A wire network of eight cells at flux 1/6 per square

· 1 2 2 ·
· 3 3 4 5
6 7 7 8 ·

Equal digits mark the unit squares of one cell, and thin wires follow the cells' outlines. With f = 1/6 flux quanta per square, bound the lowest eigenvalue λ of (−i d/ds − a)², where a is the vector potential along a wire and junctions are Kirchhoff. In a superconductor, λ sets the Little–Parks shift of Tc.

Bounds are rounded outwards (lower ones down, upper ones up). Percentages come from the printed bounds.

From the picture's lower left corner, the junctions are at A(2, 3), B(1, 2), C(2, 2), D(3, 2), E(4, 2), F(1, 1), G(3, 1), H(4, 1), I(1, 0), J(3, 0). A ring of length P whose flux is δ from an integer costs at least (2πδ/P)². Share out each wire's kinetic energy among rings:

cells enclosed | wires | P | flux | level | share | share×level ≥
6 | FI FI′ | 4 | 1/6 | π²/144 | 1/2 | 0.0342
1, 2 | AB AE BC CD DE | 8 | 1/2 | π²/64 | 1/4 | 0.0385
1, 3 | AB AC BF CD DG FG | 8 | 1/2 | π²/64 | 1/4 | 0.0385
2, 4 | AC AE CD DG EH GH | 8 | 1/2 | π²/64 | 1/4 | 0.0385
3, 4 | BC BF CD DE EH FG GH | 8 | 1/2 | π²/64 | 1/4 | 0.0385
6, 7 | FG FI′ GJ IJ | 8 | 1/2 | π²/64 | 1/4 | 0.0385
7, 8 | FG FI GH HJ IJ | 8 | 1/2 | π²/64 | 1/4 | 0.0385
4, 5, 8 | DE DG EH′ GJ HJ | 8 | 1/2 | π²/64 | 1/2 | 0.0771
1, 2, 3, 4, 5, 7 | AB AE BF EH′ FI GH GJ IJ | 14 | 3/2 | π²/196 | 1/4 | 0.0125
2, 3, 4, 6, 7, 8 | AC AE BC BF EH FI′ HJ IJ | 14 | 3/2 | π²/196 | 1/4 | 0.0125

No wire's shares may exceed 1 in all, and each wire collects share×level from every ring through it. The phase θ is for later.

wire | cells beside it | ℓ | θ = 2πf∫x dy | share used | cost per probability
AB | 1 | 2 | −π/3 | 3/4 | 0.0385 + 0.0385 + 0.0125 = 0.0895
AC | 1, 2 | 1 | −2π/3 | 3/4 | 0.0385 + 0.0385 + 0.0125 = 0.0895
AE | 2 | 3 | −4π/3 | 1 | 0.0385 + 0.0385 + 0.0125 + 0.0125 = 0.1020
BC | 1, 3 | 1 | 0 | 3/4 | 0.0385 + 0.0385 + 0.0125 = 0.0895
BF | 3 | 1 | −π/3 | 1 | 0.0385 + 0.0385 + 0.0125 + 0.0125 = 0.1020
CD | 2, 3 | 1 | 0 | 1 | 0.0385 + 0.0385 + 0.0385 + 0.0385 = 0.1540
DE | 2, 4 | 1 | 0 | 1 | 0.0385 + 0.0385 + 0.0771 = 0.1541
DG | 3, 4 | 1 | −π | 1 | 0.0385 + 0.0385 + 0.0771 = 0.1541
EH | 4, 5 | 1 | −4π/3 | 3/4 | 0.0385 + 0.0385 + 0.0125 = 0.0895
EH′ | 5 | 3 | −5π/3 | 3/4 | 0.0771 + 0.0125 = 0.0896
FG | 3, 7 | 2 | 0 | 1 | 0.0385 + 0.0385 + 0.0385 + 0.0385 = 0.1540
FI | 6, 7 | 1 | −π/3 | 1 | 0.0342 + 0.0385 + 0.0125 = 0.0852
FI′ | 6 | 3 | 0 | 1 | 0.0342 + 0.0385 + 0.0125 = 0.0852
GH | 4, 8 | 1 | 0 | 1 | 0.0385 + 0.0385 + 0.0385 + 0.0125 = 0.1280
GJ | 7, 8 | 1 | −π | 1 | 0.0385 + 0.0771 + 0.0125 = 0.1281
HJ | 8 | 2 | −4π/3 | 1 | 0.0385 + 0.0771 + 0.0125 = 0.1281
IJ | 7 | 2 | 0 | 1 | 0.0385 + 0.0385 + 0.0125 + 0.0125 = 0.1020

The cheapest wire bounds the whole, so λ ≥ 0.0852, set by FI and FI′. From above, London's trial state has constant modulus. If its phase winds (0, 0, 1, 0, 0, 0, 0, 0) times around the cells, its loop currents 2πj obey Kirchhoff's equations, with lengths as resistances and winding − flux as the source:

4j₁ − j₂ − j₃ = −1/6
−j₁ + 6j₂ − j₃ − j₄ = −1/3
−j₁ − j₂ + 6j₃ − j₄ − 2j₇ = 1 − 1/3
−j₂ − j₃ + 4j₄ − j₅ − j₈ = −1/6
−j₄ + 4j₅ = −1/6
4j₆ − j₇ = −1/6
−2j₃ − j₆ + 6j₇ − j₈ = −1/3
−j₄ − j₇ + 4j₈ = −1/6

Thus j ≈ (−0.0426, −0.0652, 0.0614, −0.0766, −0.0608, −0.0559, −0.0569, −0.0750), and Σj×(right side) ≈ 0.1335. Times 4π², over the total length 27, this gives λ ≤ 0.1952. The windings (0, 1, 0, 0, 0, 0, 1, 0) give the next-lowest value, 0.2381.

Solving on each wire gives an exact count. The levels below k² number Σ⌊kℓ/π⌋ plus the negative pivots of the Hermitian matrix with diagonal Σ cot kℓ and off-diagonals −Σexp(iθ)/sin kℓ.

Here every kℓ is below π, so only the pivots count.

k | pivots, A to J | count
0.4132 | 3.55, 4.96, 3.18, 4.89, 3.73, 3.45, 5.98, 1.98, 0.432, 0.0028 | 0
0.4133 | 3.54, 4.96, 3.18, 4.89, 3.73, 3.44, 5.98, 1.98, 0.429, −0.0054 | 1

The count gives 0.170734 ≤ λ ≤ 0.170817. The rings reach 50% of that upper bound, and London's exceeds it by 14%.

The three methods at this and other fields:

flux f | rings' bound, best shares | λ | London's bound | windings
1/16 | 0.0277 | 0.0495 to 0.0496 | 0.0508 | (0, 0, 0, 0, 0, 0, 0, 0)
1/8 | 0.0656 | 0.127 to 0.128 | 0.166 | (0, 0, 1, 0, 0, 0, 0, 0)
1/6 | 0.0913 | 0.170734 to 0.170817 | 0.196 | (0, 0, 1, 0, 0, 0, 0, 0)
3/16 | 0.0904 | 0.190 to 0.191 | 0.228 | (0, 0, 1, 0, 0, 0, 0, 0)
1/4 | 0.122 | 0.226 to 0.227 | 0.281 | (0, 1, 0, 0, 0, 0, 1, 0)
3/8 | 0.0884 | 0.257 to 0.258 | 0.338 | (0, 1, 1, 0, 0, 0, 1, 0)
1/2 | 0.111 | 0.278 to 0.279 | 0.394 | (0, 1, 1, 1, 0, 1, 1, 0)